Free energy of the six-state clock ferromagnet on the kagome lattice

The infinite kagome lattice has sites A, B and C in each cell (x,y). The bonds are A–B, A–B(−1,0), A–C, A–C(0,−1), B–C, B–C(1,−1) and their translates, where a bare letter means cell 0. Each site has an angle θ of 0 to 5 times 60°, and cᵢⱼ = 2cos(θᵢ − θⱼ). The Boltzmann weight has a factor (4/3)^cᵢⱼ for each bond. Z sums these weights on a box of N sites with free boundaries. Bound p = lim (ln Z)/N, which is −βf per site.

Bounds are rounded outwards (lower ones down, upper ones up). Gaps and percentages come from the printed numbers.

Give the states 0, 1, 2, 3, 4, 5 independent probabilities (5/73, 16/73, 28/73, 16/73, 5/73, 3/73) on every site. By Gibbs–Bogoliubov, p is at least any state's entropy plus its mean log weight, here 1.5314 + 0.9728 ln(4/3), so p ≥ 1.8112.

Order the sites by y, then x, then letter, and write the weight as a product of one factor W per site, which depends on that site and on a few earlier ones, its shield. Summing over the last site turns its W into a number R(shield), and so on backwards, so each site multiplies Z by between min R and max R. Moving a positive factor from some sites in one W to their translates in another leaves p unchanged, and can make R more even. Each site is numbered 0, and its shield 1, 2, … is the first k of its list.
A: B(−1,0), C(0,−1), C(1,−1), C(−1,0), C(2,−1)
B: A, C(1,−1), C(2,−1), C(−1,0), C(3,−1)
C: B, A, C(−1,0), C(2,−1), C(−2,0)
Shield states are listed up to rotations and reflections of all the spins together.

With nothing moved, only the sites that interact with site 0 matter.
A: W = (4/3)^(c₀₁ + c₀₂), so R(00) = 3.16049 + 2×1.77778 + 2×0.56250 + 0.31641 ≈ 8.157, R(01) = 2×2.370 + 2 + 2×0.422 = 7.584, R(02) = 2×1.333 + 1.778 + 2×0.750 + 0.563 = 6.507, R(03) = 6 = 6.000.
B: W = (4/3)^(c₀₁ + c₀₂), so R(00) = 3.16049 + 2×1.77778 + 2×0.56250 + 0.31641 ≈ 8.157, R(01) = 2×2.370 + 2 + 2×0.422 = 7.584, R(02) = 2×1.333 + 1.778 + 2×0.750 + 0.563 = 6.507, R(03) = 6 = 6.000.
C: W = (4/3)^(c₀₁ + c₀₂), so R(00) = 3.16049 + 2×1.77778 + 2×0.56250 + 0.31641 ≈ 8.157, R(01) = 2×2.370 + 2 + 2×0.422 = 7.584, R(02) = 2×1.333 + 1.778 + 2×0.750 + 0.563 = 6.507, R(03) = 6 = 6.000.
Hence, rounding outwards, 6.000 × 6.000 × 6.000 ≤ e^(3p) ≤ 8.158 × 8.158 × 8.158, and 1.791 ≤ p ≤ 2.099.

At k = 2, move factors from 1,2 of A to 0,2 of B and 1,2 of C to 0,1 of B.
A: W = (4/3)^(c₀₁ + c₀₂) · (12/13)^c₁₂, so R(00) = 2.693 + 2×1.515 + 2×0.479 + 0.270 = 6.951, R(01) = 2×2.1880 + 2×0.9231 + 2×0.3894 = 7.001, R(02) = 2×1.444 + 1.926 + 2×0.813 + 0.609 = 7.049, R(03) = 6×1.1736 ≈ 7.042.
B: W = (4/3)^(c₀₁ + c₀₂) · (13/12)^(c₀₁ + c₀₂), so R(00) = 4.3531 + 2×2.0864 + 2×0.4793 + 0.2297 ≈ 9.714, R(01) = 2×3.0137 + 2 + 2×0.3318 = 8.691, R(02) = 2×1.4444 + 2.0864 + 2×0.6923 + 0.4793 ≈ 6.839, R(03) = 6 = 6.000.
C: W = (4/3)^(c₀₁ + c₀₂) · (12/13)^c₁₂, so R(00) = 2.693 + 2×1.515 + 2×0.479 + 0.270 = 6.951, R(01) = 2×2.1880 + 2×0.9231 + 2×0.3894 = 7.001, R(02) = 2×1.444 + 1.926 + 2×0.813 + 0.609 = 7.049, R(03) = 6×1.1736 ≈ 7.042.
Hence, rounding outwards, 6.950 × 6.000 × 6.950 ≤ e^(3p) ≤ 7.050 × 9.715 × 7.050, and 1.889 ≤ p ≤ 2.060.

At k = 3, move factors from 1,2 of A to 0,2 of B; 1,3 of A to 0,3 of B; 2,3 of A to 3,0 of C; 1,2 of B to 0,3 of A and 1,2 of C to 0,1 of B.
A: W = (4/3)^(c₀₁ + c₀₂) · (13/14)^c₁₂ · (36/37)^(c₁₃ + c₂₃) · (29/26)^c₀₃, so R(000) = 7.079, R(001) = 7.097, R(002) = 7.107, R(003) = 7.097, R(010) = R(011) = 7.118, R(012) = R(015) = 7.118, R(013) = R(014) = 7.095, R(020) = R(022) = 7.105, R(021) = 2×1.5162 + 2.2548 + 2×0.6855 + 0.4610 ≈ 7.119, R(023) = R(025) = 7.068, R(024) = 7.045, and otherwise R = 7.042.
B: W = (4/3)^(c₀₁ + c₀₂) · (14/13)^c₀₂ · (37/36)^c₀₃ · (26/29)^c₁₂ · (29/27)^c₀₁. The 20 sums run from R(003) = 3.2177 + 2×1.6082 + 2×0.4017 + 0.2008 ≈ 7.438 to R(000) = 3.5904 + 2×1.6988 + 2×0.3803 + 0.1800 ≈ 7.929.
C: W = (4/3)^(c₀₁ + c₀₂) · (37/36)^c₀₃ · (27/29)^c₁₂, so R(000) = 2.894 + 2×1.584 + 2×0.474 + 0.260 = 7.270, R(001) = 7.172, R(002) = 6.980, R(003) = 2.594 + 2×1.499 + 2×0.501 + 0.290 = 6.884, R(010) = R(011) = 7.216, R(012) = R(015) = 7.066, R(013) = R(014) = 6.918, R(020) = R(022) = 7.047, R(021) = 7.100, R(023) = R(025) = 6.941, R(024) = 6.888, and otherwise R = 6.927.
Hence, rounding outwards, 7.041 × 7.438 × 6.884 ≤ e^(3p) ≤ 7.120 × 7.929 × 7.271, and 1.962 ≤ p ≤ 2.006.

Next, arbitrary moved factors are optimized for each side separately, the lower one by a local search. The upper bound is then the Markov entropy decomposition, which replaces the entropy per site by that of a site given its shield. Gaps are relative to Δ = p − 1.7918, the gain over uniformly random states, which is 0.191 at the midpoint of the best bounds.
k | shield states | p ≥ | p ≤ | gap/Δ | time
2 | 12 | 1.910 | 2.054 | 75% | 0.2 s
3 | 60 | 1.967 | 1.997 | 16% | 0.3 s
4 | 336 | 1.974 | 1.992 | 9.4% | 4 s
5 | 1,968 | 1.9798 | 1.9861 | 3.3% | 32 s

Adding C(1,−1) for A, C(2,−1) for B and C(−1,0) for C at k = 3 divides the gap by 4.8, while adding C(−1,0) for A, C(−1,0) for B and C(2,−1) for C at k = 4 removes 40% of it. The Bethe approximation, 1.9540, lies 14% of Δ below the best lower bound. At k = 4, the upper bound is 2.099 with nothing moved, no better with one-site factors and 1.992 with pairs, as with all factors.

The local distribution that attains the k = 5 upper bound has, uncertified, ⟨cᵢⱼ⟩ = 0.725, against 0.486 in the product state. With the weight (4/3)^(cᵢⱼ) changed to w^(cᵢⱼ), w = 80/63 gives p ≤ 1.9225 and w = 7/5 gives p ≤ 2.0643. As p is convex in ln w, with slope 2⟨cᵢⱼ⟩, chords to p ≥ 1.9798 prove 0.58 ≤ ⟨cᵢⱼ⟩ ≤ 0.87, averaged over bonds. For the entropy s = p − 2⟨cᵢⱼ⟩ ln(4/3) that means 1.47 ≤ s ≤ 1.66, out of ln 6 = 1.792.